Raising a lower bound a few operators at a time: one C–C σ bond and one C–H σ bond of the anion CC[S-] with its C1–H6 bond stretched to 2.45 Å

The anion C₂H₅S⁻ (SMILES CC[S-], with its heavy atoms numbered from the left), with its C1–H6 bond stretched from 1.09 to 2.45 Å. Bond lengths in Å: C1–C2 1.52. We keep 4 electrons in 4 atom-centred combinations of RHF/6-31G orbitals, and freeze the other 30. They are 1 = sp(C1→C2), 2 = sp(C2→C1), 3 = p(C1→H6), 4 = s(H6).

Let a_p and b_p remove an up and a down electron from orbital p, and E_pq = a_p†a_q + b_p†b_q. Then H = Σ h_pq E_pq + ½ Σ (pq|rs) (E_pq E_rs − δ_qr E_ps) is defined by these rounded integrals, with h_pq = h_qp and (pq|rs) = (qp|rs) = (rs|pq). Any others are set to zero. That can drop small repulsion integrals, apart from their mean field, which we add to h. With that and the rounding, this H is only a model of the active space. Energies are in millihartree.
h11 = −1480, h22 = −1212, h33 = −1316, h44 = −955, h12 = −460, h13 = −71, h14 = 3, h23 = 21, h24 = −2, h34 = −32
(11|11) = 792, (11|22) = 484, (11|33) = 574, (11|44) = 216, (22|22) = 788, (22|33) = 352, (22|44) = 176, (33|33) = 594, (33|44) = 256, (44|44) = 595
(12|12) = 13, (13|13) = 58, (23|23) = 3, (34|34) = 7
(11|12) = 22, (11|13) = 5, (11|24) = −2, (11|34) = −28, (22|12) = 15, (22|13) = −3, (22|23) = −20, (22|24) = −6, (22|34) = −14, (33|13) = 20, (33|23) = 10, (33|34) = −18, (44|13) = 15, (44|14) = −2, (44|23) = 5, (44|24) = 3, (44|34) = −10
(12|23) = −2, (13|14) = −6, (13|24) = 2, (13|34) = 2

E₀ is the lowest energy of this finite-basis H for 4 electrons with total spin 0. ⟨H⟩ is linear in the moments γ_pq = ⟨E_pq⟩ and Γ(pq|rs) = ⟨E_pq E_rs⟩ − δ_qr γ_ps, the spin-free one- and two-electron reduced density matrices (RDMs). As H is real, we can take the state to be real, with γ_pq = γ_qp and Γ(pq|rs) = Γ(rs|pq) = Γ(qp|sr). Minimizing ⟨H⟩ over all values of the moments that meet a chosen set of necessary conditions is a semidefinite program, and gives a lower bound (the variational 2-RDM method, or bootstrap).

Our operators are the excitations E_pq, the triplet excitations M_pq = √6 b_p†a_q, the singlet pairs S_pq = b_q a_p + b_p a_q, the triplet pairs T_pq = √6 a_q a_p, the hole pairs S† and T†, and c_p = √2 a_p and c†. The square roots only clear fractions. Averaging a state over all directions of its spin leaves γ and Γ unchanged, so we always do so, for trial states too. Then γ and Γ determine the averages of our operators' products. Normal ordering gives
⟨E_pq†E_rs⟩ = δ_pr γ_qs + Γ(qp|rs)
⟨M_pq†M_rs⟩ = 3δ_pr γ_qs − Γ(qp|rs) − 2Γ(qs|rp)
⟨S_pq†S_rs⟩ = Γ(pr|qs) + Γ(ps|qr)
For holes, add 2δ_pq w_rs + 2δ_rs w_pq − δ_ps w_rq − δ_rq w_ps to each Γ(pq|rs), where w = δ − γ.

The N-representability conditions that we impose are:
- Sum rules, two for the number of electrons and one for the total spin: Σ γ_pp = 4, Σ_r Γ(pq|rr) = 3γ_pq and Σ_r Γ(pr|rq) = 0.
- Box bounds: 0 ≤ γ_pp ≤ 2, 0 ≤ Γ(pp|qq) ≤ 4, and any other γ is within ±1 and Γ within ±2.
- ⟨A†A⟩ ≥ 0 for each single operator A above.
- The square O†O has ⟨O†O⟩ ≥ 0 for every real combination O of the operators in a chosen basis, so that their moment matrix ⟨A†B⟩ is positive semidefinite. It has a block for each type of operator, and the constant 1 counts as type E. Complete blocks give the P (S, T), Q (S†, T†) and G (E, M) conditions.

This H is small enough to diagonalize, so we do that first. To make a trial state, we take the main kets of the exact lowest state, and optimize and round their amplitudes. This trial state, which we don't normalize, gives an upper bound. In its kets, pq creates the singlet pair a_p†b_q† + a_q†b_p†, and pp creates a_p†b_p†.
ψ = 100|12 34⟩ + 85|11 34⟩ + 79|22 34⟩ + 60|11 44⟩ + 60|12 44⟩ + 42|22 44⟩ + 31|12 33⟩ + 27|22 33⟩ + 25|11 33⟩ − 10|11 24⟩ + 7|14 22⟩ + 5|13 24⟩ − 3|33 44⟩
Its energy is U ≈ −3743.357, and its correlation energy, counted from the determinant of its most occupied natural orbitals, is 76. The orbitals hold 1.05, 0.96, 0.88 and 1.11 electrons. By the gap we mean U minus the lower bound, and by a gain or loss a rise or fall of the lower bound. We also solve with complete blocks beforehand, and use that bound and E₀ to judge our progress and decide when to stop.

We start with the operators that act on a single orbital:
Complete blocks: c, c†
Block E: 1, E11, E22, E33, E44
Block M: M11, M22, M33, M44
Block S: S11, S22, S33, S44
Block S†: S11†, S22†, S33†, S44†
The bound is then −4595.

At each step we look for single operators or small groups that would rule out the current minimizer, and shortlist them, mainly by cheap estimates that use ψ. We try each candidate by solving again, and keep the one that raises the bound most per operator. Those that we show or work through are picked afterwards: the winner, and a sample that favours large gains and violations. Choices are made before rounding, and ties or very near ties are broken arbitrarily. Gains, losses and computed bounds follow from the rounded gaps, so a very small gain or loss shows as zero. Moments, matrix entries, weights and other diagnostics are each rounded from unrounded values, so they can disagree in the last digits, or show as zero when small. Numbers are computed in floating point unless they are called proved. Proved bounds are rounded outwards, and the windows between them come from the printed numbers, as do percentages. By the minimizer we mean the optimal moments, taken near their analytic centre if they aren't unique.

The dual solution is a certificate: it writes ⟨H⟩ as the bound plus nonnegative terms, such as weighted squares. A term's slack is its value in ψ, so the slacks add up to the gap and show where the bound, or ψ, falls short. In a tight certificate, an operator's square can therefore have a large weight only if the operator nearly annihilates ψ. A certificate's split into squares isn't unique, so squares that we quote in different places can come from different splits. In tables, O combines the new operators, and perhaps some already in the basis, so that its square has a negative average at the minimizer.

Step 1. The gap is 852. We try 42 candidates, and show 10.
Terms with most slack, taking at most one from each block: 40(2 − Γ(22|23)) has 81; the square of E22 − 0.8 E33 − 0.68 E11 + 0.48 with weight 64 has 79; 36(2 − Γ(13|22)) has 70.
The off-diagonal moments that lower the minimizer's energy most, relative to ψ, are Γ(11|12) = −2 (0.52 in ψ; coefficient 44 in ⟨H⟩, counting every term with this moment), Γ(22|23) = 2 (−0.02 in ψ; coefficient −40 in ⟨H⟩) and Γ(13|33) = −2 (0.00 in ψ; coefficient 40 in ⟨H⟩).
add | O | ⟨O†O⟩ | in ψ | gain
E12 | E12 − E44 + 0.7 E11 | −4.3 | 2.0 | 88
E23 | E22 − E23 − E44 | −5.9 | 1.2 | 133
E32 | E22 − E32 − E33 | −6.1 | 1.1 | 135
E42 | E42 − 0.7 E22 + 0.7 E44 | −5.6 | 0.67 | 44
M31 | M31 + 0.7 M11 − 0.7 M33 | −13 | 3.5 | 56
M43 | M43 − 0.9 M44 | −13 | 0.8 | 59
S23 | S22 − 0.8 S23 | −5.1 | 1.1 | 117
S12† | S11† + 0.9 S12† | −10 | <0.1 | 128
S14† | S33† + 0.8 S14† | −5.1 | 1.0 | 16
S23† | S22† − 0.8 S23† | −5.2 | 1.3 | 117
We keep E32, which moves an electron from sp(C2→C1) to p(C1→H6).

Step 2. The gap is 717. We try 41 candidates, and show 9.
Slack in each block or other part of the certificate, leaving out any that rounds to zero: box bounds 445, single operators 16, E 107, M 20, S 30, S† 46, c 27, c† 26.
(a) The minimizer has Γ(34|44) = −2 (0.50 in ψ; coefficient −20 in ⟨H⟩), γ33 = 1.00, γ34 = 1.00, γ44 = 1, Γ(33|44) = 1.00, Γ(34|43) = −0.03 and Γ(44|44) = 0. For O = S44† + 0.9 S34†,
⟨O†O⟩ = [4 − 4γ44 + 2Γ(44|44)] + 0.81[2 − γ33 − γ44 + Γ(33|44) + Γ(34|43)] + 1.8[2Γ(34|44) − 2γ34] = 0.00 + 0.79 − 10.80 = −10.01, against 0.5 in ψ.
Adding S34† would constrain Γ(34|44), Γ(13|14) and Γ(33|34), whose box-bound terms have slack 29 + 24 + 7 = 60. It gains 78.
(b) The minimizer has Γ(13|33) = −2 (0.00 in ψ; coefficient 40 in ⟨H⟩), Γ(11|13) = 2 (0.02 in ψ; coefficient 10 in ⟨H⟩), γ11 = 1, γ13 = 0.04, Γ(11|11) = 0.01, Γ(11|33) = 0.98, Γ(13|31) = −0.98 and Γ(33|33) = 0.04. For O = E13 − 0.7 E11 + 0.7 E33,
⟨O†O⟩ = [γ33 + Γ(13|31)] + 0.49[γ11 + Γ(11|11)] + 0.49[γ33 + Γ(33|33)] − 1.4[γ13 + Γ(11|13)] + 1.4Γ(13|33) − 0.98Γ(11|33) = 0.02 + 0.49 + 0.51 − 2.86 − 2.80 − 0.96 = −5.60, against 0.64 in ψ.
Adding E13 would constrain Γ(13|22), Γ(11|13) and Γ(13|33), whose box-bound terms have slack 70 + 35 + 24 = 129. It gains 129.
(c) For O = M43 − 0.9 M44,
⟨O†O⟩ = [3γ33 − 2Γ(33|44) − Γ(34|43)] + 0.81[3γ44 − 3Γ(44|44)] − 1.8[3γ34 − 3Γ(34|44)] = 1.03 + 2.43 − 16.20 = −12.74, against 0.8 in ψ.
Adding M43 would constrain Γ(11|34), Γ(34|44), Γ(13|41), Γ(33|34) and Γ(23|42), whose box-bound terms have slack 34 + 29 + 20 + 7 + 6 = 96. It gains 59.
Gains from other candidates: E24 and E31 → 177; M31 → 55; M34 → 43; S12 → 51; S13 → 68; S12† → 125.
We keep E13, which moves an electron from p(C1→H6) to sp(C1→C2).

Step 3. The gap is 588. We try 39 candidates, and show 12.
Terms with most slack: the square of E22 − 0.7 E33 − 0.68 E11 + 0.38 + … with weight 87 has 105; 14(2 + Γ(11|12)) has 35; 30(2 − Γ(12|33)) has 34.
(a) The minimizer has Γ(11|12) = −2 (0.52 in ψ; coefficient 44 in ⟨H⟩), γ11 = 1.00, γ12 = 1.00, γ22 = 1.00, Γ(11|11) = 0.03, Γ(11|22) = 1.02 and Γ(12|21) = −0.06. For O = S11† + 0.9 S12†,
⟨O†O⟩ = [4 − 4γ11 + 2Γ(11|11)] + 0.81[2 − γ11 − γ22 + Γ(11|22) + Γ(12|21)] + 1.8[2Γ(11|12) − 2γ12] = 0.06 + 0.78 − 10.80 = −9.96, against less than 0.1 in ψ.
Adding S12† would constrain Γ(11|12), whose box-bound term has slack 35. It gains 124.
(b) For O = M12 − 0.9 M11,
⟨O†O⟩ = [3γ22 − 2Γ(11|22) − Γ(12|21)] + 0.81[3γ11 − 3Γ(11|11)] − 1.8[3γ12 − 3Γ(11|12)] = 1.02 + 2.36 − 16.20 = −12.82, against less than 0.1 in ψ.
Adding M12 would constrain Γ(11|12), Γ(12|33) and Γ(12|44), whose box-bound terms have slack 35 + 34 + 27 = 96. It gains 76.
(c) The minimizer has Γ(12|22) = 1.00 and Γ(22|22) = 0.01. For O = E21 + 0.8 E11 − 0.8 E22,
⟨O†O⟩ = [γ11 + Γ(12|21)] + 0.64[γ11 + Γ(11|11)] + 0.64[γ22 + Γ(22|22)] + 1.6Γ(11|12) − 1.6[γ12 + Γ(12|22)] − 1.28Γ(11|22) = 0.94 + 0.66 + 0.65 − 3.20 − 3.20 − 1.31 = −5.46, against 1.2 in ψ.
Adding E21 would constrain Γ(11|12), Γ(12|33), Γ(12|44) and Γ(12|32), whose box-bound terms have slack 35 + 34 + 27 + 8 = 104. It gains 111.
Gains from other candidates: E12 → 97; E14 → 39; E31 → 2; M31, M41 and M43 → 137; M32 → 2; M42 → 27; M43 → 59; S24† → 36; S34† → 77.
We keep S12†, which puts a singlet pair into sp(C1→C2) and sp(C2→C1). The operator S12† + S22† puts an electron into the bonding combination of sp(C1→C2) and sp(C2→C1), φ1 + φ2 (where φ_p is orbital p), which already holds 1.98 electrons. So its square averages to only 0.018 in ψ, against 1.2 for S12† alone. The new certificate has S12† in the square of S11† + 0.68 S22† + 0.66 S12† − 0.18 S33†, with weight 17, and its cross terms with S12† supply all of the coefficient 44 of Γ(11|12) in ⟨H⟩.

Step 4. The gap is 464. We try 39 candidates, and show 10.
(a) The minimizer has Γ(34|44) = −2 (0.50 in ψ; coefficient −20 in ⟨H⟩), γ33 = 1.00, γ34 = 1.00, γ44 = 1.00, Γ(33|44) = 0.99, Γ(34|43) = −0.17 and Γ(44|44) = 0.00. For O = S44† + 0.9 S34†,
⟨O†O⟩ = [4 − 4γ44 + 2Γ(44|44)] + 0.81[2 − γ33 − γ44 + Γ(33|44) + Γ(34|43)] + 1.8[2Γ(34|44) − 2γ34] = 0.00 + 0.66 − 10.80 = −10.14, against 0.5 in ψ.
Adding S34† would constrain Γ(34|44), Γ(13|14), Γ(13|24) and Γ(33|34), whose box-bound terms have slack 29 + 24 + 8 + 7 = 68. It gains 77.
(b) The minimizer has Γ(12|22) = 0.92 (0.46 in ψ; coefficient 30 in ⟨H⟩), Γ(12|21) = −0.13 (0.58 in ψ; coefficient 13 in ⟨H⟩), Γ(22|22) = 0.01 (0.37 in ψ), γ11 = 1.00, γ12 = 1.00 and γ22 = 1.00. For O = E21 − E22,
⟨O†O⟩ = [γ11 + Γ(12|21)] + [γ22 + Γ(22|22)] − 2[γ12 + Γ(12|22)] = 0.87 + 1.01 − 3.84 = −1.96, against 0.06 in ψ.
Adding E21 would constrain Γ(12|32), whose box-bound term has slack 8. It gains 69.
(c) The minimizer has Γ(11|22) = 1.03. For O = S22 − 0.8 S12,
⟨O†O⟩ = 2Γ(22|22) + 0.64[Γ(11|22) + Γ(12|21)] − 3.2Γ(12|22) = 0.02 + 0.58 − 2.94 = −2.34, against less than 0.01 in ψ.
Adding S12 gains 97.
Gains from other candidates: E34 → 90; E42 → 64; M14 → 11; M24 → 28; M43 → 58; S14 → 14; S24 → 36.
We keep S12, which takes a singlet pair from sp(C1→C2) and sp(C2→C1). The operator S12 − S11 takes an electron from the antibonding combination of sp(C2→C1) and sp(C1→C2), φ2 − φ1, which holds only 0.02 electrons. So its square averages to only 0.024 in ψ, against 1.2 for S12 alone. The new certificate has S12 in the square of S12 − 0.68 S22 − 0.55 S11 − 0.07 S33, with weight 122.

Step 5. The gap is 367. We try 37 candidates, and show 11.
Slack by part: box bounds 219, single operators 23, E 69, M 1, S 2, S† 10, c 20, c† 23.
Terms with most slack: the square of E33 + 0.85 E11 + 0.49 E22 − 2.33 + … with weight 212 has 50; 28(2 − Γ(11|34)) has 34.
(a) The minimizer has Γ(34|44) = −2 (0.50 in ψ; coefficient −20 in ⟨H⟩), Γ(33|34) = 2 (0.25 in ψ; coefficient −36 in ⟨H⟩), γ33 = 0.97, γ34 = 0.99, γ44 = 1.03, Γ(33|33) = 0.06, Γ(33|44) = 0.99, Γ(34|43) = 0.92 and Γ(44|44) = 0.06. For O = E33 − E34 − 0.8 E44,
⟨O†O⟩ = [γ33 + Γ(33|33)] + [γ44 + Γ(34|43)] + 0.64[γ44 + Γ(44|44)] − 2[γ34 + Γ(33|34)] − 1.6Γ(33|44) + 1.6Γ(34|44) = 1.03 + 1.95 + 0.70 − 5.98 − 1.58 − 3.20 = −7.08, against 1.3 in ψ.
Adding E34 would constrain Γ(11|34), Γ(34|44), Γ(13|43) and Γ(33|34), whose box-bound terms have slack 34 + 29 + 8 + 7 = 78. It gains 73.
(b) The minimizer has Γ(24|44) = −2 (−0.03 in ψ; coefficient 6 in ⟨H⟩), Γ(22|44) = 0.89 and Γ(24|42) = −0.83. For O = S24 + S44,
⟨O†O⟩ = [Γ(22|44) + Γ(24|42)] + 2Γ(44|44) + 4Γ(24|44) = 0.06 + 0.12 − 8.00 = −7.82, against 1.0 in ψ.
Adding S24 would constrain Γ(24|44) and Γ(22|24), whose box-bound terms have slack 20 + 16 = 36. It gains 35.
(c) For O = M43 − 0.9 M44,
⟨O†O⟩ = [3γ33 − 2Γ(33|44) − Γ(34|43)] + 0.81[3γ44 − 3Γ(44|44)] − 1.8[3γ34 − 3Γ(34|44)] = 0.01 + 2.36 − 16.15 = −13.78, against 0.8 in ψ.
Adding M43 would constrain Γ(11|34), Γ(34|44), Γ(13|41), Γ(33|34) and Γ(23|42), whose box-bound terms have slack 34 + 29 + 20 + 7 + 6 = 96. It gains 72.
Gains from other candidates: E42 → 70; M24 → 29; M41 → 7; S23 → 9; S34 → 52; S24† → 35; S34† → 72; T23 and T24 → 19.
We keep E34, which moves an electron from s(H6) to p(C1→H6). The new certificate has E34 in the square of E11 + 0.42 E22 − 0.34 E34 + 0.33 E33 − 1.41 + …, with weight 71, and its cross terms with E34 supply −16 of the coefficient −36 of Γ(33|34) in ⟨H⟩.

Step 6. The gap is 294.4. We try 37 candidates.
Off the diagonal, the energy is lowered most by Γ(11|34) = 1.64 (0.79 in ψ; coefficient −56 in ⟨H⟩), Γ(22|23) = 0.60 (−0.02 in ψ; coefficient −40 in ⟨H⟩), Γ(22|24) = 2 (−0.01 in ψ; coefficient −12 in ⟨H⟩) and Γ(13|14) = 2 (0.01 in ψ; coefficient −12 in ⟨H⟩).
As a check, we then solve for each operator not yet in block E, with these gains: E12 → 10.6; E14 → 37.2; E21 → 5.4; E23 → 4.8; E24 → 47.4; E31 → 8.3; E41 → 28.7; E42 → 74.7; E43 → 84.9.
And for each not yet in block M: M12 → 1.0; M13 → 7.2; M14 → 7.2; M21 → 1.0; M23 → 2.3; M24 → 39.5; M31 → 8.1; M32 → 2.3; M34 → 85.9; M41 → 7.2; M42 → 37.4; M43 → 23.2.
And for each not yet in block S: S13 → 9.2; S14 → 11.5; S23 → 8.5; S24 → 35.1; S34 → 81.6.
And for each not yet in block S†: S13† → 10.7; S14† → 13.9; S23† → 15.0; S24† → 34.9; S34† → 52.1.
The best of these is also the best of our candidates. We keep M34, which moves an electron from s(H6) to p(C1→H6) and flips its spin. To see why M34 and M44 go together, note that M34|12 44⟩ = −M44|12 34⟩. These kets have amplitudes 60 and 100 in ψ, so they cancel in M34 + 0.6 M44. Its square averages to 0.026 in ψ, against 0.94 for M34 alone. The new certificate has M34 in the square of M34 + 0.55 M44 − 0.13 M33 − 0.11 M22, with weight 27, and its cross terms with M34 supply −21 of the coefficient −64 of γ34 in ⟨H⟩.

Step 7. The gap is 208.5. We try 35 candidates, and show 10.
Slack by part: box bounds 114, single operators 20, E 57, M 3, S 2, S† 4, c 4, c† 5.
Off the diagonal, the energy is lowered most by Γ(22|24) = 2 (−0.01 in ψ; coefficient −12 in ⟨H⟩), Γ(13|14) = 2 (0.01 in ψ; coefficient −12 in ⟨H⟩) and Γ(22|23) = 0.53 (−0.02 in ψ; coefficient −40 in ⟨H⟩).
add | O | ⟨O†O⟩ | in ψ | gain
E21 | E32 − 0.8 E21 | −1.5 | 1.6 | 5.5
E42 | E42 + 0.8 E33 − 0.7 E22 | −5.6 | 0.72 | 56.5
M14 | M14 + 0.9 M44 | −7.8 | 3.4 | 9.2
M24 | M22 + M24 | −8.6 | 3.5 | 31.5
M32 | M32 − M34 | −3.0 | 2.6 | 7.2
M42 | M22 + M42 | −8.4 | 3.1 | 29.6
S24 | S24 + 0.9 S44 | −6.4 | 0.90 | 33.5
S34 | S11 − 0.9 S34 | −5.0 | 2.2 | 37.0
S13† | S13† − 0.9 S22† | −6.4 | 1.3 | 9.1
S24† | S24† − 0.9 S22† | −6.8 | 1.1 | 34.5
We keep E42, which moves an electron from sp(C2→C1) to s(H6). The new certificate has E42 in the square of E22 − 0.91 E42 − 0.22 E13 − 1.87 + …, with weight 10, and its cross terms with E42 supply all of the coefficient 4 of Γ(13|24) in ⟨H⟩.

Step 8. The gap is 152.0. We try 34 candidates.
Slack by part: box bounds 63, single operators 20, E 53, M 2, S 2, S† 5, c 3, c† 4.
Terms with most slack: the square of E33 + 0.96 E11 + 0.56 E22 − 2.22 + … with weight 209 has 33; 12(2 − Γ(13|14)) has 24.
Off the diagonal, the energy is lowered most by Γ(13|14) = 2 (0.01 in ψ; coefficient −12 in ⟨H⟩), Γ(22|23) = 0.57 (−0.02 in ψ; coefficient −40 in ⟨H⟩), γ13 = 0.18 (0.04 in ψ; coefficient −142 in ⟨H⟩) and Γ(13|31) = −0.71 (−0.49 in ψ; coefficient 58 in ⟨H⟩).
As a check, we then solve for each operator not yet in block E, with these gains: E12 → 10.0; E14 → 10.8; E21 → 5.1; E23 → 5.0; E24 → 8.2; E31 → 14.8; E41 → 27.5; E43 → 18.5.
And for each not yet in block M: M12 → 3.7; M13 → 7.7; M14 → 8.7; M21 → 0.4; M23 → 2.3; M24 → 0.2; M31 → 8.3; M32 → 2.4; M41 → 8.0; M42 → 1.8; M43 → 17.6.
And for each not yet in block S: S13 → 8.7; S14 → 6.5; S23 → 8.6; S24 → 0.8; S34 → 35.4.
And for each not yet in block S†: S13† → 9.1; S14† → 7.9; S23† → 12.7; S24† → 0.5; S34† → 34.5.
The best of these is also the best of our candidates. We keep S34, which takes a singlet pair from p(C1→H6) and s(H6). Note that S44|12 44⟩ = S34|12 34⟩. These kets have amplitudes 60 and 100 in ψ, so they cancel in S44 − 0.6 S34. Its square averages to 0.0062 in ψ, against 0.62 for S44 alone. The new certificate has S34 in the square of S44 − 0.86 S34 + 0.81 S33 + 0.11 S11, with weight 32, and its cross terms with S34 supply all of the coefficient −12 of Γ(13|14) in ⟨H⟩.

Step 9. The gap is 116.6. We try 33 candidates, and show 6.
add | O | ⟨O†O⟩ | in ψ | gain
E12, E21, E23 | E23 + 0.9 E32 − 0.8 E12 − 0.8 E21 | −8.3 | 3.7 | 45.1
M14 | M14 + 0.9 M44 | −7.8 | 3.4 | 9.4
M31 | M31 − M34 − 0.8 M44 | −10 | 2.0 | 8.3
M41 | M41 + 0.9 M44 | −8.1 | 3.3 | 8.0
S13 | S13 − 0.9 S22 | −6.6 | 1.1 | 8.7
S23† | S23† − 0.9 S12† − 0.8 S22† | −4.1 | 0.69 | 13.1
We keep E12, E21 and E23. The operator E21 − E22 takes an electron from the antibonding combination of sp(C1→C2) and sp(C2→C1), φ1 − φ2, which holds only 0.02 electrons. So its square averages to only 0.063 in ψ, against 1.6 for E21 alone. The new certificate has E21 in the square of E22 − 0.79 E11 − 0.76 E21 + 0.14 + …, with weight 127, and its cross terms with E21 supply −221 of the coefficient −920 of γ12 in ⟨H⟩.

Steps 10 to 19, showing only what we keep:
step | gap | add | O | ⟨O†O⟩ | in ψ | gain
10 | 71.5 | E31 | E31 + E42 | −3.7 | 0.21 | 38.4
11 | 33.1 | E43 | E11 − 0.8 E12 − 0.6 E43 | −0.81 | 0.42 | 12.4
12 | 20.72 | E41 | E41 − 0.8 E44 + 0.7 E11 | −5.2 | 0.77 | 13.25
13 | 7.47 | E24 | E24 + E44 − 0.8 E43 − 0.7 E33 − 0.5 E23 | −0.48 | 0.41 | 0.84
14 | 6.63 | M21, M43 | M43 + 0.7 M21 + 0.6 M11 − 0.3 M44 | −0.27 | 0.002 | 1.70
15 | 4.93 | M12 | M43 − 0.9 M12 + 0.7 M11 + 0.5 M34 | −0.11 | 0.027 | 0.44
16 | 4.49 | M13 | M43 − 0.3 M44 − 0.1 M13 | −0.014 | 0.011 | 0.44
17 | 4.05 | T12, T13 | T12 + 0.1 T13 | −0.010 | 0.0039 | 0.58
18 | 3.47 | M42 | M12 + 0.8 M22 − 0.1 M42 − 0.05 M44 | −0.010 | 0.020 | 0.18
19 | 3.29 | M23 | M34 − 0.8 M23 − 0.6 M13 + 0.6 M44 | −0.10 | 0.062 | 0.11

With 23 operators added, the bound is −3746.54 and the gap is 3.18. We stop here to keep the program small.

If a square averages to −v at the minimizer, forcing it up to zero should raise the bound by about kv²/2, where k is its stiffness. A new operator often gains more than that, since it allows other squares too. One extra solve gives the stiffness of every square: 1/k = gᵀ(∇²Φ)⁻¹g, where g is the gradient of that average with respect to the independent moments, and Φ = −μ Σ log det is the interior-point solver's barrier, summed over the blocks and scalar inequalities, at the central path's point with μ = gap/200. These estimates can be a poor guide, so we leave them out at steps where box bounds account for much of the gap.

To judge what completing one block would gain, we can add up kv²/2 over the negative eigenvectors that it would have at the last minimizer:
block | lowest eigenvalue | Σ kv²/2 | gain
E | −0.011 | 0.01 | 0.11
M | −0.075 | 0.02 | 0.21
S | −0.042 | 0.04 | 0.26
S† | −0.039 | 0.03 | 0.46
T | −0.016 | 0.05 | 0.05
T† | −0.016 | 0.05 | 0.05
Completing every block, which gives all of P, Q and G, would leave a gap of 2.162. Adding the T1 and T2 conditions as well, ⟨O†O + OO†⟩ ≥ 0 for every cubic O, would leave 0.322.

A cheaper search takes the candidate with the highest score per operator at each step, without trying the others. Let −v be the lowest eigenvalue that the candidate's block would have at the minimizer, and s the average in ψ of that eigenvector's square. To offset the factors √6, we divide the violations in blocks M, T and T† by 3 before comparing them. From the same start, each score picks up to 13 operators, and stops sooner if it finds no candidate that fits. These are its picks, and the gap after each:
By the violation v: S34† → 772; S13† → 704; S14† → 668; S12† → 541; S24† → 505; S23† → 278.2; S12 → 187.0; E23 → 167.8; E41 → 153.2; E31 → 75.0; E42 → 62.8; S34 → 54.1; E43 → 36.7.
By the relative violation v/(v + s): S12† → 724; E12 → 703; E13 → 578; E24 → 529; E14 → 491; E23 → 329; M12 → 266.5; S12 → 241.5; S14 → 223.8; S13 → 188.4; S34 → 86.9; S34† → 69.2; M34 → 69.0.
By their product v²/(v + s): S34† → 772; S13† → 704; S14† → 668; S12† → 541; S24† → 505; S23† → 278.2; S12 → 187.0; E23 → 167.8; E41 → 153.2; E31 → 75.0; E42 → 62.8; S34 → 54.1; E43 → 36.7.
The search above left 20.72 after 13 operators.

The sum-of-squares certificate for the conditions that we chose, rounded to rational numbers and verified in exact arithmetic, proves E₀ ≥ −3746.55. These are some of its main squares:
weight | operator | slack
608 | E22 + 0.51 E11 + 0.36 E33 − 1.86 + … | 0.21
395 | E11 + 0.49 E33 − 0.43 E12 − 1.47 + … | 0.43
67 | M22 + 0.65 M12 − 0.55 M21 + 0.54 M33 + … | 0.18
49 | S12† + 0.64 S11† + 0.57 S22† + 0.12 S33† + … | 0.27
43 | E31 − 0.79 E32 + 0.34 E13 + 0.25 E23 + … | 0.72
16 | M33 + 0.85 M44 − 0.48 M12 − 0.41 M21 + … | 0.19
The sum E11 + E22 counts the electrons in sp(C1→C2) and sp(C2→C1) together, and that number fluctuates much less than its parts: its variance is 0.0041 in ψ, against 0.41 for E22 alone.

With the trial state, we have proved −3746.55 ≤ E₀ ≤ −3743.35, a window of 3.20, or 4.2% of ψ's correlation energy. Our earlier diagonalization gave E₀ ≈ −3743.68, so the lower bound is off by 2.87 and the upper by 0.33.